Frustrating spins 1/2 on a 12-site fragment of the triangular lattice

All 12 sites have spin s = 1/2. H = Σ J Sᵢ·Sⱼ over 20 bonds:
J = 1 on 1–2, 2–6, 4–5, 4–9, 6–7, 7–10, 8–9, 8–10, 10–11, 10–12
J = −1 on 1–6, 2–3, 2–7, 3–4, 4–8, 5–9, 7–8
J = x on 3–7, 3–8, 11–12
As x rises from 0, bound the first point x* at which the ground state's total spin changes.

Bounds are rounded outwards (lower ones down, upper ones up), and the intercepts and slopes of the states' lines are rounded up. Percentages come from the printed bounds.

Write H = A + xB. For x ≤ 0, Lieb–Mattis applies to the sublattices {1,5,6,9,10} and {2,3,4,7,8,11,12}, of spins 5×1/2 = 5/2 and 7×1/2 = 7/2, so S = 1. Let E be the lowest energy with S = 1, and F that of the other 6 sectors. Certified diagonalization (<0.1 s) gives, at x = 0:
S | multiplets | energy ≥ | slope ⟨B⟩ ≤
0 | 132 | −5.532 | 0.390
1 | 297 | −5.756 | 0.665
2 | 275 | −5.295 | 0.675
3 | 154 | −4.623 | 0.685
4 | 54 | −3.289 | 0.688
The 2 sectors left out have energy ≥ −1.789.

Split B into solvable pieces, with S(…) summing spins:
  S₃·S(7,8) ≥ −(1/2)×(1 + 1) = −1
  S₁₁·S₁₂ ≥ −(1/2)×(1/2 + 1) = −0.75
So B ≥ −1 − 0.75 = −1.75. By Weyl, F ≥ −5.532 − 1.75x while E's state at x = 0 gives E ≤ −5.755 + 0.665x, so x* ≥ 0.223/2.415 ≥ 0.0923.

E and F are concave, so they lie above their chords and below their states' lines ⟨A⟩ + x⟨B⟩. The spin holds while one of E's lines is under F's chords, and has changed once one of F's lines is under E's chords. A coarse scan first finds the spin changed at x = 0.5, so start there.
x = 0.5: E ≥ −5.456 with line −5.678 + 0.446x, and F ≥ −5.465 (S = 0) with line −5.381 − 0.167x.
  −5.678 + 0.446x minus F's chord is −0.146 at 0 and 0.01 at 0.5, so x* ≥ 0.5×0.146/0.156 ≥ 0.467.
  −5.381 − 0.167x minus E's chord is 0.375 at 0 and −0.0085 at 0.5, so x* ≤ 0.5×0.375/0.3835 ≤ 0.489.
x = 0.48: E ≥ −5.4649 with line −5.6918 + 0.4729x, and F ≥ −5.4617 (S = 0) with line −5.3929 − 0.143x.
  [0, 0.48] is safe: at worst, at 0.48, −5.464 < −5.462.
  −5.6918 + 0.4729x minus F's chord is −0.003108 at 0.48 and 0.00965 at 0.5, so x* ≥ 0.48 + 0.02×0.003108/0.012758 ≥ 0.4848.
  −5.3929 − 0.143x minus E's chord is 0.00336 at 0.48 and −0.0084 at 0.5, so x* ≤ 0.48 + 0.02×0.00336/0.01176 ≤ 0.4858.

So 0.4848 ≤ x* ≤ 0.4858. The width is 0.21% of the lower end, and Weyl's bound reached 19% of that end. To first order in x, S = 0 would cross at (−5.532 + 5.756)/(0.665 − 0.39) ≈ 0.815. Classical spins start to cant near 0.500. Further diagonalization finds a ground state with S = 0 at x = 0.487 and 0.5; S = 1 at x = 1, 1.5, 2, 3, 5 and 10.